Young-diagram inequalities for an SU(4) strip with three sites, two squares and one hexagon per cell

For each n ∈ ℤ, the sites aₙ, bₙ and cₙ have four states (colours), P swaps two sites, and

H = Σₙ [P(aₙ, bₙ) + P(aₙ, cₙ) + P(cₙ, aₙ₊₂) + P(aₙ, bₙ₊₁) + P(bₙ, aₙ₊₁)].

Bound the ground-state energy per cell, e, in exact rationals.

Bounds are rounded outwards (lower ones down, upper ones up). The gap and percentages come from the printed bounds.

Averaged over n, let x = ⟨P(aₙ, bₙ)⟩, y = ⟨P(aₙ, cₙ) + P(cₙ, aₙ₊₂)⟩/2 and z = ⟨P(aₙ, bₙ₊₁) + P(bₙ, aₙ₊₁)⟩/2, so that e = x + 2y + 2z. A block here is two groups of sites, with one coupling inside each and one between them. The sum P(A) of all swaps in a group equals Σ(column − row) over the boxes of its Young diagram, which has at most four rows and is written by row lengths. The swaps across are P(A; B) = P(A ∪ B) − P(A) − P(B), and α⊗β → γ gives the diagrams of A, B and A ∪ B. A block's lowest level, averaged over its images under the lattice's symmetries, is a linear inequality on the means, and a linear program combines these.

Single bonds give x ≥ −1, y ≥ −1 and z ≥ −1, so e ≥ −1 − 2 − 2 = −5. Such blocks of three or four gain nothing in x, y and z alone.

Blocks of five sites:
- P(b₁, b₂, c₂, b₃; a₂) is least for [211]⊗[1] → [2111], at −5 + 2 = −3, so x + y + 2z ≥ −3 (the last optimum had −4).
- P(c₁, b₂, b₃, c₃; a₃) is least for [211]⊗[1] → [2111], at −5 + 2 = −3, so x + 2y + z ≥ −3 (was −4).
- P(c₁, b₂, c₃, b₄; a₃) is least for [211]⊗[1] → [2111], at −5 + 2 = −3, so y + z ≥ −3/2 (was −2).
Then e = (1/2)(x + y + 2z) + (1/2)(x + 2y + z) + (1/2)(y + z) ≥ −3/2 − 3/2 − 3/4 = −15/4 = −3.75. An optimal point is x = −3/4, y = −3/4, z = −3/4.

Blocks of six sites:
- P(c₁, b₂, b₃, c₃, b₄; a₃) is least for [221]⊗[1] → [2211], at −5 + 2 = −3, tied with [311]⊗[1] → [3111], so x + 2y + 2z ≥ −3 (was −15/4).
Then e = (x + 2y + 2z) ≥ −3. An optimal point is x = −1, y = −1, z = 0.

All two-group blocks of up to six among nine consecutive sites (ordered a₁, b₁, c₁, a₂, …), with 18 unknowns, stay at −3.

From above, take products of antisymmetrized blocks. A swap is −1 inside one, and between blocks its mean is the chance of equal colours. Periods of 1, 2, 3 and 4 cells were searched.
- Single sites, repeated every cell: give colour 1 to a₁ and colour 2 to b₁, c₁. Then x = 0, y = 0 and z = 0, so e ≤ 0.
- Pairs, repeated every two cells: antisymmetrize a₁b₁ in colours {1, 2} and a₂b₂ in colours {3, 4}; give colour 1 to c₂ and colour 3 to c₁. Then x = −1, y = 0 and z = 0, so e ≤ −1.
- Up to four sites, repeated every four cells: antisymmetrize a₁b₁a₂b₂ in a singlet, c₁a₃b₃c₃ in a singlet and c₂a₄b₄c₄ in a singlet. Then x = −1, y = (4×1/4 − 4×1)/8 = −3/8 and z = (−2×1 + 6×1/4)/8 = −1/16, so e ≤ −15/8 = −1.875.

Numerically, weighted clusters of 8 sites certify e ≥ −3.890 (0.6 s for the best cluster tried), and a matrix-product state of bond dimension 32 certifies e ≤ −2.276 (26 s). The gap between the rational bounds −3 and −15/8 is 1.13, about 32% of the best upper bound's depth below the infinite-temperature energy of 1.25.

The matrix-product state has x = −0.874, y = −0.440 and z = −0.262 (uncertified).

With coupling J on the z bonds, e = x + 2y + 2Jz. The inequalities above give:

J | optimal x, y, z | e ≥
0 to 1 | −1, −1, 0 | −3
1 to 4 | −1, 0, −1 | −1 − 2J